N-representability conditions along a potential curve: starting from the valence electrons of the radical cation of hydrogen sulfide with its S–H2 and S–H3 bonds stretched to 1.55 Å

We compare three geometries.
A. H₂S⁺, the radical cation of hydrogen sulfide (SMILES S), with its S–H2 and S–H3 bonds stretched from 1.36 to 1.55 Å.
B. H₂S⁺, the radical cation of hydrogen sulfide, with its S–H2 and S–H3 bonds stretched from 1.36 to 2.05 Å.
C. H₂S⁺, the radical cation of hydrogen sulfide, with its S–H2 and S–H3 bonds stretched from 1.36 to 2.40 Å.

We keep 7 electrons in 6 atom-centred combinations of ROHF/cc-pVDZ orbitals of the doublet, and freeze the other 10. They are 1 = sp(S), 2 = sp(S→H2), 3 = s(H2), 4 = sp(S→H3), 5 = s(H3), 6 = p(S). At B, 1 = s(S), 2 = p(S→H2), 4 = p(S→H3) and 6 = px(S). At C, 1 = s(S), 2 = p(S→H2), 4 = p(S→H3) and 6 = px(S).

H = Σ h_pq E_pq + ½ Σ (pq|rs)(E_pq E_rs − δ_qr E_ps), where E_pq = a_p†a_q + b_p†b_q, and a and b annihilate up and down electrons. Our bounds are for this finite model, defined by these rounded integrals, with h_pq = h_qp, (pq|rs) = (qp|rs) = (rs|pq) and all others zero. Repulsion integrals under 8 were replaced by their mean field. All energies are in millihartree. H leaves out the nuclear repulsion and the frozen electrons' energy, which change with the geometry, so only the gaps can be compared between geometries. Each integral is given at A/B/C.
h11 = −3537/−3537/−3502, h22 = −3397/−3147/−3029, h33 = −2573/−2171/−1962, h44 = −3397/−3147/−3029, h55 = −2573/−2171/−1962, h66 = −3214/−3099/−3035, h12 = −205/−167/−114, h13 = −70/−35/−22, h14 = −205/−167/−114, h15 = −70/−35/−22, h23 = −261/−94/−45, h24 = −99/−40/−14, h25 = −33/−9/−6, h34 = −33/−9/−6, h35 = −13/−9/−6, h45 = −261/−94/−45
(11|11) = 594/566/551, (11|22) = 467/471/472, (11|33) = 271/231/207, (11|44) = 467/471/472, (11|55) = 271/231/207, (11|66) = 481/490/492, (22|22) = 585/521/493, (22|33) = 395/302/255, (22|44) = 481/444/428, (22|55) = 298/240/210, (22|66) = 466/445/435, (33|33) = 762/703/679, (33|44) = 298/240/210, (33|55) = 225/176/151, (33|66) = 297/241/211, (44|44) = 585/521/493, (44|55) = 395/302/255, (44|66) = 466/445/435, (55|55) = 762/703/679, (55|66) = 297/241/211, (66|66) = 500/499/498
(12|12) = 63/85/93, (14|14) = 63/85/93, (16|16) = 90/102/105, (23|23) = 14/0/0, (24|24) = 46/34/30, (26|26) = 41/32/29, (45|45) = 14/0/0, (46|46) = 41/32/29
(11|12) = −18/−25/−22, (11|13) = 15/0/0, (11|14) = −18/−25/−22, (11|15) = 15/0/0, (11|23) = −14/−13/−11, (11|24) = −27/−13/0, (11|45) = −14/−13/−11, (22|12) = 59/49/36, (22|14) = 0/8/0, (22|23) = 22/0/0, (22|24) = 25/10/0, (33|12) = 50/48/42, (33|13) = −30/−15/−10, (33|14) = −8/0/0, (33|23) = 27/0/0, (33|24) = 22/10/0, (44|12) = 0/8/0, (44|14) = 59/49/36, (44|24) = 25/10/0, (44|45) = 22/0/0, (55|12) = −8/0/0, (55|14) = 50/48/42, (55|15) = −30/−15/−10, (55|24) = 22/10/0, (55|45) = 27/0/0, (66|12) = 21/13/8, (66|14) = 21/13/8, (66|24) = 9/0/0
(12|13) = −12/−9/0, (12|14) = −26/−12/0, (12|23) = 14/11/8, (12|24) = 10/12/9, (14|15) = −12/−9/0, (14|24) = 10/12/9, (14|45) = 14/11/8, (16|26) = 26/17/11, (16|46) = 26/17/11, (26|46) = 11/0/0

We want one set of conditions that bounds the energy E of the lowest doublet well at all three geometries. Which are needed where? The variational 2-RDM (two-electron reduced density matrix) lower bound, or bootstrap, is a semidefinite program. Its unknowns are the one- and two-body moments (expectation values), and it minimizes ⟨H⟩ under conditions that the true state meets. The moments that it finds, the minimizer, need not be those of any state. They can be taken real, and averaged over spin rotations and the changes of orbitals' signs that leave H unchanged. For an open shell, averaging over rotations makes the program smaller but the bound weaker. We start with the sum rules ⟨N⟩ = 7, ⟨E_pq N⟩ = 7⟨E_pq⟩ and ⟨S²⟩ = ¾, and with ⟨O†O⟩ ≥ 0 for every O that removes two electrons (the P condition), adds two (Q) or moves one (G). At each step we try further conditions, going on to larger ones, up to a limit, if none gains much. We shortlist them by their results, and from that list keep the cheapest that lowers the largest gap at least two thirds as much as the best.

For orbital 1, say, α1 = a1†a1, β1 = b1†b1, α1′ = 1 − α1, n1 = E11, q1 = n1 − 1, S1 is its spin, and s1 projects on single occupation. Numbers are computed in floating point unless they are called proved. Proved bounds are rounded outwards. Unproved energies and gains can be off by 1 in their last digit, as we round them so that they add up. Working uses the printed numbers, an expectation value given without working uses the unrounded moments, and a 0 may be a small number rounded.

The upper bounds come from trial states. Their main configurations are given as the number of electrons in each orbital, with their weights rounded down.
At A, the lowest doublet eigenvector is at −15180.457, with 211111 35.9%, 211201 18.5%, 220111 18.5%, 220201 8.2%, 202111 5.4%, 211021 5.4%.
At B, the lowest doublet eigenvector is at −14000.228, with 211111 48.6%, 211201 18.9%, 220111 18.9%, 220201 5.0%, 202111 2.3%, 211021 2.3%.
At C, the lowest doublet eigenvector is at −13462.063, with 211111 61.2%, 211201 16.1%, 220111 16.1%, 220201 2.3%, 202111 1.1%, 211021 1.1%.

Step 1. P, Q and G leave gaps of 5.826, 9.084 and 10.532.

We look at A. We show a few of the moments, rounded, in units of 10⁻⁴. We mostly pick ones that differ a lot from the trial state's, or that a test below depends on.
moment | meaning | trial state | minimizer
S2·S6 | spin correlation of sp(S→H2) and p(S) | 396 | 622
S3·S6 | spin correlation of s(H2) and p(S) | −433 | −600
S4·S5 | spin correlation of sp(S→H3) and s(H3) | −4457 | −4518
S4·S6 | spin correlation of sp(S→H3) and p(S) | 396 | 622
S5·S6 | spin correlation of s(H3) and p(S) | −433 | −600
E21² | a pair from sp(S) to sp(S→H2) | −145 | −257
E41² | a pair from sp(S) to sp(S→H3) | −145 | −257
Against the trial state, the minimizer changes the terms of H that move no electrons by −3.48. Among the others, it saves most on moving a pair from sp(S) to sp(S→H2) (−0.71), then a pair from sp(S) to sp(S→H3) (−0.71), then an electron from sp(S) to sp(S→H2) (−0.53).

To find the numbered tests, we scan thousands of simple inequalities at the minimizer, and pick a few that it breaks, favouring short ones with a large estimated gain. For contrast, we sometimes add one that it meets.

(1) W = 5 S4·S5 − 3 S4·S6 vanishes unless sp(S→H3) has an unpaired electron. If only orbital 5 has one too, W ≥ −15/4, and if only 6 has, W ≥ −¾. If both have, W is ½ in the quartet and −4 or 3 in the doublets. So W ≥ −4 s4.
⟨4 s4 + 5 S4·S5 − 3 S4·S6⟩ = 4(6058) + 5(−4518) − 3(622) = −224, which is impossible. The trial state gives 595. Mixing in 224/819 ≈ 27% of the trial state would repair it, so alone it can close at most that much of the gap.

We look at B.
moment | meaning | trial state | minimizer
S2·S3 | spin correlation of p(S→H2) and s(H2) | −5034 | −5240
S2·S6 | spin correlation of p(S→H2) and px(S) | 925 | 1336
S4·S6 | spin correlation of p(S→H3) and px(S) | 925 | 1336
E21 | an electron from s(S) to p(S→H2) | 429 | 455
E41 | an electron from s(S) to p(S→H3) | 429 | 455
Against the trial state, the minimizer changes the terms of H that move no electrons by −11.20. Among the others, it saves most on moving an electron from s(S) to p(S→H2) (−0.48), then an electron from s(S) to p(S→H3) (−0.48), then a pair from s(S) to p(S→H2) (−0.45).

Erdahl's T1 condition is ⟨O†O + OO†⟩ ≥ 0 for any sum O of products of three annihilators. The three-body terms cancel.
(2) This tests the spins and occupations of p(S→H2), s(H2) and px(S) with the T1 operators u = a2a3b6 and v = a2b3a6, writing (u,v) for ⟨u†v + vu†⟩.
(u,u) = ⟨α2α3β6 + α2′α3′β6′⟩ = ⟨1 − α2 − α3 − β6 + α2α3 + α2β6 + α3β6⟩ = 10000 − 6048 − 3962 − 5047 + 54 + 2600 + 2444 = 41
(v,v) = ⟨α2β3α6 + α2′β3′α6′⟩ = ⟨1 − α2 − β3 − α6 + α2β3 + α2α6 + β3α6⟩ = 10000 − 6048 − 3962 − 5047 + 3547 + 3491 + 2444 = 4425
(u,v) = ⟨−a3†b6†b3a6⟩ = −888
For O = 5u + v, (O,O) = 25(41) + 4425 + 10(−888) = −3430, which is impossible. The trial state gives 638.

We look at C.
moment | meaning | trial state | minimizer
s5 | s(H3) singly occupied | 7929 | 8019
q4q5 | excess electrons in p(S→H3) times excess electrons in s(H3) | −2063 | −2006
S2·S3 | spin correlation of p(S→H2) and s(H2) | −5198 | −5749
S4·S5 | spin correlation of p(S→H3) and s(H3) | −5198 | −5749
E21 | an electron from s(S) to p(S→H2) | 508 | 528
Against the trial state, the minimizer changes the terms of H that move no electrons by −9.68. Among the others, it saves most on moving an electron from s(S) to p(S→H2) (−0.31), then an electron from s(S) to p(S→H3) (−0.31), then an electron from s(S) to s(H2) (−0.25).

(3) X = α4 + α5 + β5 − 1 takes integer values, so X(X − 1) ≥ 0.
⟨½X(X − 1)⟩ = ⟨1 − α4 − α5 − β5 + α4α5 + α4β5 + α5β5⟩ = 10000 − 5866 − 4155 − 4155 + 93 + 3926 + 146 = −11, which is impossible. The trial state gives 4.

(4) W = S2·S3 − S2·S6 vanishes unless p(S→H2) has an unpaired electron. If only orbital 3 has one too, W ≥ −¾, and if only 6 has, W ≥ −¼. If both have, W is 0 in the quartet and ±½√3 in the doublets. So, rounding down, W ≥ −⅞ s2.
⟨⅞ s2 + S2·S3 − S2·S6⟩ = ⅞(7908) + (−5749) − 1758 = −587.5, which is impossible. The trial state gives 192. So alone it can close at most 587.5/779.5 ≈ 75% of the gap.

Braces limit O to some orbitals. Three sets in braces give the orbitals for each of O's three factors. Doublet or quartet limits O to that spin. We can ask that a few orbitals have a positive reduced density matrix, with only the electron numbers and spins that the other orbitals can complete. Its higher moments are new unknowns, shared with any other condition on those orbitals.
A condition's cost is its number of Lagrange multipliers: one for an equation or inequality, and r(r + 1)/2 for each spin block with r rows, which makes 2034 for P, Q and G. Its gain is the rise in the bound when we add it and solve again.
To search for good orbitals for a type of condition, we estimate the gains of many choices at one geometry, solve with up to three of the most promising, and list the best at that geometry. Other candidates may just take the orbitals of a numbered test. In all we solve with 16 conditions, and list 11.
condition | cost | gain at A | gain at B | gain at C | largest gap
(1) alone | 1 | 0.086 | 2.084 | 1.325 | 9.207
(4) alone | 1 | 0.000 | 1.062 | 1.816 | 8.716
T1 on {2}{3}{3,6} | 7 | 0.456 | 1.827 | 2.214 | 8.318
density matrix of {4,5} | 15 | 0.000 | 0.052 | 0.067 | 10.465
(3) for every choice of orbitals | 30 | 0.000 | 0.039 | 0.102 | 10.430
T1 on {2,3,6} | 37 | 0.466 | 1.935 | 2.373 | 8.159
density matrix of {2,3,6} | 104 | 0.985 | 2.359 | 2.612 | 7.920
doublet T1 on {2,4}{2,6}{3,5} | 105 | 1.813 | 4.173 | 5.339 | 5.193
(1) for every choice of orbitals | 120 | 0.140 | 3.346 | 2.460 | 8.072
(2) for every choice of orbitals | 120 | 0.110 | 3.243 | 2.581 | 7.951
(4) for every choice of orbitals | 120 | 0.000 | 1.662 | 3.056 | 7.476
We keep doublet T1 on {2,4}{2,6}{3,5}, and the gaps become 4.013, 4.911 and 5.193.

Step 2. The largest gap is at C. The unit is now 10⁻⁵.
moment | meaning | trial state | minimizer
q6 | excess electrons in px(S) | 0 | 984
s6 | px(S) singly occupied | 100000 | 98973
q4q6 | excess electrons in p(S→H3) times excess electrons in px(S) | 0 | −978
E21 | an electron from s(S) to p(S→H2) | 5080 | 5956
E54q6 | an electron from p(S→H3) to s(H3), times excess electrons in px(S) | 0 | −4383

(5) The spin of px(S) can couple to s(S) only while that holds one electron, and S1·S6 is −¾ in a singlet and ¼ in a triplet. So S1·S6 ≤ ¼ s1.
⟨¼ s1 − S1·S6⟩ = ¼(1218) − 282 = 22.5, so it holds. The trial state gives 64.

(6) This tests the amplitude for moving an electron from p(S→H3) to s(H3) with the T1 operators u = a4a6b6 and v = a5a6b6.
(u,u) = ⟨α4α6β6 + α4′α6′β6′⟩ = ⟨1 − α4 − α6 − β6 + α4α6 + α4β6 + α6β6⟩ = 24
(v,v) = ⟨α5α6β6 + α5′α6′β6′⟩ = ⟨1 − α5 − α6 − β6 + α5α6 + α5β6 + α6β6⟩ = 852
(u,v) = ⟨−a5†a4 + a5†a4α6 + a5†a4β6⟩ = −2192
For O = u + v, (O,O) = 24 + 852 + 2(−2192) = −3508, which is impossible. The trial state gives 0.

We solve with 15 conditions, and list 6.
condition | cost | gain at A | gain at B | gain at C | largest gap
(6) with any coefficients | 3 | 0.000 | 0.065 | 0.163 | 5.030
density matrix of {1,2} | 15 | 0.000 | 0.000 | 0.000 | 5.193
doublet T1 on {2,3}{4,5}{4,5} | 36 | 0.038 | 0.694 | 0.894 | 4.299
T1 on {4,5,6} | 37 | 0.003 | 0.150 | 0.195 | 4.998
T1 on {2,3}{4,5}{3,4,5} | 115 | 0.135 | 1.040 | 1.191 | 4.002
T1 on {2,3}{2,4,5}{2,4,5} | 130 | 0.167 | 1.090 | 1.232 | 3.961
We keep doublet T1 on {2,3}{4,5}{4,5}, and the gaps become 3.975, 4.217 and 4.299.

Step 3. The largest gap is at C. The unit is now 10⁻⁴.
moment | meaning | trial state | minimizer
q4q6 | excess electrons in p(S→H3) times excess electrons in px(S) | 0 | −100
S2·S5 | spin correlation of p(S→H2) and s(H3) | −1136 | −984
S3·S4 | spin correlation of s(H2) and p(S→H3) | −1136 | −975
E41 | an electron from s(S) to p(S→H3) | 508 | 605
E54q6 | an electron from p(S→H3) to s(H3), times excess electrons in px(S) | 0 | −286

(7) This tests the amplitude for moving an electron from p(S→H3) to s(H3) with the T1 operators u = a4a6b6, v = a5a6b6 and w = a3a6b6.
(u,u) = ⟨α4α6β6 + α4′α6′β6′⟩ = ⟨1 − α4 − α6 − β6 + α4α6 + α4β6 + α6β6⟩ = −10, which is already impossible
(v,v) = ⟨α5α6β6 + α5′α6′β6′⟩ = ⟨1 − α5 − α6 − β6 + α5α6 + α5β6 + α6β6⟩ = 75
(w,w) = ⟨α3α6β6 + α3′α6′β6′⟩ = ⟨1 − α3 − α6 − β6 + α3α6 + α3β6 + α6β6⟩ = 27
(u,v) = ⟨−a5†a4 + a5†a4α6 + a5†a4β6⟩ = −143
(u,w) = ⟨−a4†a3 + a4†a3α6 + a4†a3β6⟩ = 46
(v,w) = ⟨−a5†a3 + a5†a3α6 + a5†a3β6⟩ = −9
For O = 3u + 2v − w, (O,O) = 9(−10) + 4(75) + 27 + 12(−143) − 6(46) − 4(−9) = −1719, which is impossible. The trial state gives 0.

T2 is like T1, but for products of a creator followed by two annihilators. T2′ extends T2 by letting each of its two squares add its own single annihilators, on any of the same orbitals, to O.
We solve with 29 conditions, and list 12. From a long list like this one we also drop some at random, but never the best of all at that geometry.
condition | cost | gain at A | gain at B | gain at C | largest gap
T1 on {6}{6}{3,4,5} | 6 | 0.000 | 0.024 | 0.073 | 4.226
T1 on {4,5,6} | 37 | 0.002 | 0.028 | 0.174 | 4.189
T2 on {4,5,6}†{2,3}{2,3} | 84 | 0.004 | 0.333 | 0.504 | 3.971
doublet T1 on {3,5}{3,5}{1,2,4,5} | 105 | 0.369 | 0.102 | 0.001 | 4.298
doublet T1 on {2,3}{4,5}{2,3,5} | 105 | 0.097 | 0.446 | 0.541 | 3.878
quartet T2 on {2,3,4}†{2,5,6}{3,5,6} | 171 | 0.006 | 0.062 | 0.034 | 4.265
T1 on {2,3,4,5} | 220 | 0.357 | 0.530 | 0.803 | 3.687
density matrices of {2,3,4}, {2,3,6} and {4,5,6} | 312 | 0.540 | 0.886 | 1.156 | 3.435
T2 on {4,5,6}†{2,3}{1,2,3} | 345 | 0.083 | 0.574 | 0.624 | 3.892
T1 on {1,2,3,4,5} | 875 | 1.978 | 1.633 | 1.539 | 2.760
density matrices of {2,3,4,5} and {2,4,5,6} | 1692 | 1.535 | 2.420 | 3.258 | 2.440
T2′ on {2,3,4,5}†{2,3}{2,3,4,5} | 1806 | 0.713 | 0.872 | 0.899 | 3.400
We keep T1 on {1,2,3,4,5}, and the gaps become 1.997, 2.584 and 2.760.

Step 4. The largest gap is at C.
moment | meaning | trial state | minimizer
S2·S3 | spin correlation of p(S→H2) and s(H2) | −5198 | −5257
S2·S5 | spin correlation of p(S→H2) and s(H3) | −1136 | −929
S2·S6 | spin correlation of p(S→H2) and px(S) | 1518 | 1561
S3·S4 | spin correlation of s(H2) and p(S→H3) | −1136 | −929
E21 | an electron from s(S) to p(S→H2) | 508 | 559

(8) This tests the amplitude for moving an electron from s(S) to p(S→H2) with the T1 operators u = a2a3b6, v = b2a3a6 and w = a1a3b6.
(u,u) = ⟨α2α3β6 + α2′α3′β6′⟩ = ⟨1 − α2 − α3 − β6 + α2α3 + α2β6 + α3β6⟩ = 439
(v,v) = ⟨β2α3α6 + β2′α3′α6′⟩ = ⟨1 − β2 − α3 − α6 + β2α3 + β2α6 + α3α6⟩ = 2481
(w,w) = ⟨α1α3β6 + α1′α3′β6′⟩ = ⟨α1′ − α1′α3 − α1′β6 + α3β6⟩ = 2791
(u,v) = ⟨−a2†b6†b2a6⟩ = 1040
(u,w) = ⟨−a2†a1 + a2†a1α3 + a2†a1β6⟩ = 154
(v,w) = ⟨−a6†b2†b6a1⟩ = −95
For O = 17u − 7v − w, (O,O) = 289(439) + 49(2481) + 2791 − 238(1040) − 34(154) + 14(−95) = −2855, which is impossible. The trial state gives 4913.

We solve with 14 conditions, and list 10.
condition | cost | gain at A | gain at B | gain at C | largest gap
T1 on {1,2,3,6} | 220 | 0.098 | 0.142 | 0.141 | 2.619
T1 on {6}{1,3,4}{1,2,4,5} | 255 | 0.385 | 0.416 | 0.304 | 2.456
density matrix of {2,3,4,6} | 846 | 0.344 | 0.598 | 0.713 | 2.047
density matrix of {1,2,3,6} | 846 | 0.240 | 0.371 | 0.312 | 2.448
T1 on {1,2,3,5,6} | 875 | 0.159 | 0.204 | 0.154 | 2.606
density matrices of {1,2,3,6} and {2,3,4,5} | 1692 | 0.800 | 1.392 | 2.107 | 1.197
density matrices of {1,2,3,6} and {2,3,4,6} | 1692 | 0.473 | 0.779 | 0.834 | 1.926
doublet T1 on {3,4,6}{1,2,4,5,6}{2,3,4,5,6} | 1770 | 0.427 | 0.489 | 0.320 | 2.440
all of T1 | 2695 | 0.461 | 0.499 | 0.324 | 2.436
quartet T2 | 4095 | 0.413 | 0.393 | 0.177 | 2.583
We keep the density matrices of {1,2,3,6} and {2,3,4,5}, and the gaps become 1.197, 1.192 and 0.653.

The non-parallelity error, the largest gap less the smallest, has gone from 4.706 to 0.544. For comparison, P, Q and G would leave 1.536, 2.085 and 2.436 with all of T1 at a cost of 2695, or 0.060, 0.392 and 0.899 with all of T2′ at a cost of 30201.

For the member of the multiplet with Sz = S, which S₊ annihilates, instead of the average over rotations, P, Q and G alone would cost 5772 and leave an energy gap of 2.041 at A, 3.531 at B and 5.098 at C.

For the conditions that we kept, the Lagrange multipliers write H as a constant plus terms with nonnegative expectation values (a sum-of-squares certificate, too long to print). Rounding them and the trial states, checking in exact arithmetic and rounding the result outwards proves −15181.655 ≤ E(A) ≤ −15180.457, −14001.421 ≤ E(B) ≤ −14000.228 and −13462.717 ≤ E(C) ≤ −13462.062.
Evaluating the certificate in the trial state shows where the remaining gap at A is, rounded so as to add up: 0.003 in P, 0.241 in Q, 0.313 in G, 0.147 in doublet T1 on {2,4}{2,6}{3,5}, 0.300 in T1 on {1,2,3,4,5} and 0.193 in the density matrices of {1,2,3,6} and {2,3,4,5}. The other condition has under 0.001.